Bounds on the magnetization curve of the spin-1 Heisenberg antiferromagnet on a bond-depleted triangular lattice, J = (1, 1/3, 3/4, 1)

Spins 1 sit on an infinite triangular lattice with 1/12 of its bonds removed. Its 2D cell has four sites (A1, A2, B1, B2), and B2(−1,1) is B2 shifted by (−1,1) cells. Each cell's eleven bonds form four symmetry classes:
class 1, J₁ = 1: A1–B1, A1–B2(−1,1), A2–B1(1,−1), A2–B2 (making squares)
class 2, J₂ = 1/3: A1–B1(1,0), A1–B2, A2–B1, A2–B2(−1,0) (making squares)
class 3, J₃ = 3/4: B1–B2(−1,0) (making dimers)
class 4, J₄ = 1: A1–A2, A1–A2(0,1) (making chains)
H = Σ J Sᵢ·Sⱼ − h Σ Sᶻᵢ counts each bond once, with ħ = 1. Bound the ground-state energy per site e at every h ≥ 0, and the field h* at which all spins become polarized.

Decimal bounds and ranges are rounded outwards (lower ends down, upper ends up), the cone's coefficient of sin²θ up and its highest h down. Gaps come from the rounded bounds.

Let c₁, c₂, c₃, c₄ be the mean of ⟨S·S⟩ over each class, and m that of ⟨Sᶻ⟩, which by site letter is m = (1/2)m(A) + (1/2)m(B). Then e = c₁ + (1/3)c₂ + (3/16)c₃ + (1/2)c₄ − hm. A piece with total spin T has Tᶻ ≤ T, so any rising line under its levels, plotted against T, is an operator inequality in Tᶻ. Averaged over the piece's symmetry copies, it holds for these means in any state. S₁, S₂, … are a piece's spins as listed, and a sum of spins shares its letter with its quantum number.

The bond A1–B1 has levels −2, −1, 1 at T = 0, 1, 2, so c₁ ≥ max[−2, m(A) + m(B) − 2, 2m(A) + 2m(B) − 3].
The bond A1–B1(1,0) likewise gives c₂ ≥ max[−2, m(A) + m(B) − 2, 2m(A) + 2m(B) − 3].
The bond B1–B2(−1,0) likewise gives c₃ ≥ max[−2, 2m(B) − 2, 4m(B) − 3].
The bond A1–A2 likewise gives c₄ ≥ max[−2, 2m(A) − 2, 4m(A) − 3].
(a) On the triangle {A1, A2, B2}, T = S₁+S₂+S₃ gives S₁·S₂ + S₁·S₃ + S₂·S₃ = (1/2)T(T+1) − 3. Its lowest level for each T is −3, −2, 0, 3 at T = 0, 1, 2, 3, and Tᶻ averages to 2m(A) + m(B). So
  c₁ + c₂ + c₄ ≥ max[−3, 2m(A) + m(B) − 3, 4m(A) + 2m(B) − 4, 6m(A) + 3m(B) − 6].
(b) On the two-arm star {A1, B1, B2(−1,1)}, K = S₂+S₃ and T = S₁+K give S₁·K = (1/2)T(T+1) − (1/2)K(K+1) − 1. Its lowest level for each T is −2, −3, −1, 2 at T = 0, 1, 2, 3, and Tᶻ averages to m(A) + 2m(B). So
  2c₁ ≥ max[−3, 2m(A) + 4m(B) − 5, 3m(A) + 6m(B) − 7].
(c) On the bow tie {A1, A2, B1, A2(0,1), B2(−1,1)}, K = S₂+S₃, L = S₄+S₅, M = K+L and T = S₁+M give 2S₁·M + S₄·S₅ + S₂·S₃ = T(T+1) − M(M+1) + (1/2)L(L+1) + (1/2)K(K+1) − 6. Its lowest level for each T is −7, −8, −8, −8, 0, 10 at T = 0, 1, 2, 3, 4, 5, and Tᶻ averages to 3m(A) + 2m(B). So
  4c₁ + 2c₂ + 4c₄ ≥ max[−8, 24m(A) + 16m(B) − 32, 30m(A) + 20m(B) − 40].
(d) On the square {A1, A2(−1,1), B1, B2(−1,1)} (opposite corners first), K = S₁+S₂, L = S₃+S₄ and T = K+L give K·L = (1/2)T(T+1) − (1/2)L(L+1) − (1/2)K(K+1). Its lowest level for each T is −6, −5, −3, 0, 4 at T = 0, 1, 2, 3, 4, and Tᶻ averages to 2m(A) + 2m(B). So
  4c₁ ≥ max[−6, 2m(A) + 2m(B) − 6, 4m(A) + 4m(B) − 7, 6m(A) + 6m(B) − 9, 8m(A) + 8m(B) − 12].

Minimizing e under these, with c₁ ≤ 1, c₂ ≤ 1, c₃ ≤ 1, c₄ ≤ 1, |m(A)| ≤ 1 and |m(B)| ≤ 1, gives a broken line:
h | optimal c₁, c₂, c₃, c₄ | optimal m(A), m(B) | e ≥
0 to 7/6 | −3/2, −2, −2, 1/2 | 0, 0 | −55/24
7/6 to 7/3 | −5/4, 0, −2, −3/4 | 1/2, 0 | −2 − (1/4)h
7/3 to 59/24 | −11/9, 2/9, −2, −8/9 | 19/36, 0 | −425/216 − (19/72)h
59/24 to 119/48 | −7/6, 1/3, −11/6, −1 | 1/2, 1/12 | −547/288 − (7/24)h
119/48 to 91/24 | −13/14, 4/7, −1, −19/14 | 9/28, 1/2 | −77/48 − (23/56)h
91/24 to 14/3 | −11/14, 5/7, 0, −11/7 | 3/14, 3/4 | −4/3 − (27/56)h
14/3 to 61/12 | −3/4, 3/4, 0, −3/2 | 1/4, 3/4 | −5/4 − (1/2)h
61/12 to 16/3 | −1/2, 5/6, 1/3, −4/3 | 1/3, 5/6 | −119/144 − (7/12)h
16/3 to 6 | −1/4, 11/12, 1/3, −1 | 1/2, 5/6 | −55/144 − (2/3)h
6 to 22/3 | −1/8, 19/24, 1/3, −2/3 | 7/12, 5/6 | −19/144 − (17/24)h
22/3 to 133/18 | 0, 5/6, 1/3, −1/3 | 2/3, 5/6 | 25/144 − (3/4)h
above 133/18 | 1, 1, 1, 1 | 1, 1 | 97/48 − h
As e is concave in h, and its slope is at least −1, only the corners need proof, each by a positive combination of the inequalities. For example:
  h = 0: e = (3/16)c₃ + (1/6)(c₁ + c₂ + c₄) + (1/2)c₁ + (1/6)(2c₁ + c₂ + 2c₄) ≥ −3/8 − 1/2 − 3/4 − 2/3 = −55/24
  h = 14/3: e = (3/16)(c₃ − 4m(B)) + (1/6)(c₄ − 2m(A)) + (1/3)(c₁ + c₂ + c₄ − 4m(A) − 2m(B)) + (1/4)(c₁ − m(A) − 2m(B)) + (5/12)(c₁ − m(A) − m(B)) ≥ −9/16 − 1/3 − 4/3 − 5/8 − 35/48 = −43/12
  h = 133/18: e = (1/18)(c₁ − 2m(A) − 2m(B)) + (3/16)(c₃ − 4m(B)) + (1/6)(c₄ − 4m(A)) + (1/3)(c₁ + c₂ + c₄ − 6m(A) − 3m(B)) + (11/36)(2c₁ − 3m(A) − 6m(B)) ≥ −1/6 − 9/16 − 1/2 − 2 − 77/36 = −773/144

Trial states give upper bounds. In the cone state the spins have azimuth 0° at A1, 120° at A2, 205° at B1, 275° at B2, advancing by 235° and 115° per cell along the axes, and one polar angle θ. So e ≤ −1.3123 sin²θ + (97/48) cos²θ − h cos θ, which is least at cos θ ≈ 0.1500 h, up to 1.
State 1 has each class-1 square at its lowest level with T = Tᶻ = 0: c₁ = −3/2, c₂ = 0, c₃ = 0, c₄ = 0 and m = 0, so e ≤ −3/2.
State 2 has each class-1 square at its lowest level with T = Tᶻ = 1, shared equally by its sites: c₁ = −5/4, c₂ = 1/16, c₃ = 1/16, c₄ = 1/16 and m = 1/4, so e ≤ −911/768 − (1/4)h.
State 3 has each class-1 square at its lowest level with T = Tᶻ = 2, shared equally by its sites: c₁ = −3/4, c₂ = 1/4, c₃ = 1/4, c₄ = 1/4 and m = 1/2, so e ≤ −95/192 − (1/2)h.
State 4 has all spins up: c₁ = 1, c₂ = 1, c₃ = 1, c₄ = 1 and m = 1, so e ≤ 97/48 − h.

The pieces are added one at a time below. Gaps are relative to 1.500, the size of the trial energy at h = 0. The last column is what the inequalities allow once e is at most the trial energy, before that is rounded.
h | e ≥ from bonds | with (a) | with (b) | with (c) | with (d) | e ≤ | gap | m over its saturated value
0 | −4.042 | −3.042 | −2.709 | −2.292 | −2.292 | −1.500 (state 1) | 53% | ≤ 0.44
2 | −4.042 | −3.042 | −2.855 | −2.625 | −2.500 | −1.686 (state 2) | 54% | ≤ 0.68
4 | −4.188 | −3.480 | −3.438 | −3.402 | −3.262 | −2.512 (cone) | 50% | 0.07 to 0.85
6 | −5.146 | −4.480 | −4.417 | −4.417 | −4.382 | −4.012 (cone) | 25% | 0.39 to 0.98

Above h = 133/18 the lower bound equals the polarized state's energy, so h* ≤ 133/18. The cone is lower than that state up to h = 6.666. Small tilts εu, with u = 3, −3, −1, 1 on A1, A2, B1, B2 and reversed with each step along the first axis, do better. As Σ(uᵢ − uⱼ)² is 64, 16, 0 and 72 by class, they change a cell's energy by ε²/2 times hΣSᵢuᵢ² − ΣJSᵢSⱼ(uᵢ − uⱼ)² = 20h − 424/3, which is negative for h < 106/15. So 7.066 ≤ h* ≤ 7.389.